Stretching zero-point energy of HBF

Consider the 2 bonds of HBF, leaving out all other motion: 1 is B–F (1.305 Å, a = 2.12 Å⁻¹); 2 is B–H (1.202 Å, a = 1.77 Å⁻¹). With Δrᵢ a bond's extension and aᵢ its Morse parameter, let xᵢ = aᵢΔrᵢ ∈ ℝ, pᵢ = −i∂/∂xᵢ and yᵢ = 1 − exp(−xᵢ). Wilson's kinetic matrix and B3LYP/def2-TZVPP force constants, rounded and without couplings under 0.4%, give symmetric matrices g and f. In cm⁻¹, H = p·gp + y·fy, with

p·gp = 10.9p₁² + 57.2p₂² − 5.9p₁p₂,
y·fy = 40900y₁² + 28100y₂² + 3400y₁y₂.

Bound its lowest eigenvalue E. All claims are about this model, not about experiment.

Bounds, including any figure marked "at least" or "at most", are rounded outwards (lower ones down, upper ones up); within lower bounds, ε and d·η/2 are rounded up, and the bonds' energies down, while the full N is shrunk slightly. The percentages below come from the printed numbers.

Uncoupled, each bond would be a Morse oscillator with energy √(gᵢᵢfᵢᵢ) − gᵢᵢ/4, in all 664.965 + 1253.501 = 1918.466. Since |2gᵢⱼpᵢpⱼ| ≤ ε(gᵢᵢpᵢ² + gⱼⱼpⱼ²) for ε = |gᵢⱼ|/√(gᵢᵢgⱼⱼ), and likewise for f, paying for the cross terms leaves the shares (0.881, 0.881) of the gᵢᵢ and (0.949, 0.949) of the fᵢᵢ. So E ≥ 608.11 + 1146.63 = 1754.74, and with one quantum in bond 1 the next level is at least 2956.56.

Completing a square with any vector field F(x) gives p·gp ≥ div F − F·g⁻¹F. Take F = N(y − η) for a matrix N with diagonal d, so that div F = Σdᵢ(1 − yᵢ), and put η = f⁻¹d/2. What remains is a quadratic form, and

E ≥ tr N − d·η/2 whenever f − Nᵀg⁻¹N ⪰ 0.

For N = diag(634, 1231.8) that matrix has the pivots 3500, 0.467, and E ≥ 1865.8 − 15.42. The choice N = √(gf) makes the matrix vanish. Its trace is half the sum of the harmonic frequencies 1325.9, 2532.7, which before their rounding is at least 1929.280. It has d = (663.62, 1265.66) and η = (0.00719, 0.0221), whose unrounded values give d·η/2 ≤ 16.364. A rounded version that passes the test exactly is N = [663.61, −33.36; −12.14, 1265.65], which gives 1912.896.

From above, take the product of exp(−bᵢ(1 − mᵢ)xᵢ + bᵢyᵢ), with b = (61.26, 22.16) and means ⟨y⟩ = m = (0.00724, 0.0221). Its energy is 951.22 (kinetic) + 951.42 (variances) + 16.41 (m·fm). Ritz's method multiplies it by polynomials in y. Each distance below is to the best opposite bound, 1912.94713 or 1912.94725, relative to the anharmonic correction 16.364.

method | bound | distance | time
N diagonal | ≥ 1850.38 | 382% | 20 ms
N full (4 entries) | ≥ 1912.916 | 0.19% | 2 ms
degree 0 (1 function) | ≤ 1919.1 | 38% | 10 ms
degree 2 (6 functions) | ≤ 1913.05 | 0.63% | 10 ms
degree 4 (15 functions) | ≤ 1912.9484 | 0.0078% | 10 ms
degree 6 (28 functions) | ≤ 1912.94725 | 0.00073% | 10 ms

Temple's inequality, with the variance 0.1142 at degree 6 and the next level's bound 2956.56, gives E ≥ 1912.94713. That beats the full N. So 1912.94713 ≤ E ≤ 1912.94725 for HBF, and the uncoupled value is too high by at least 5.5.

Relative to the diagonal, bonds 1 and 2 are coupled by −0.118 in g and 0.050 in f, and their y's have correlation −0.080 in the Ritz state. Ignoring it costs at most 63 from below (N diagonal) and at most 6.2 from above (a product).

For other masses, recalculate the full N, and the Ritz value at degree 6 with b and m adapted to the new g. A deuteron on bond 2 makes g₂₂ = 31.02 and 1582.689 ≤ E ≤ 1582.727.

Gaps and ratios use the printed bounds unless stated. Intermediate decimals and uncertified values are each rounded from full precision. The final lower bound is from Temple's inequality. The rounded N that is printed proves less.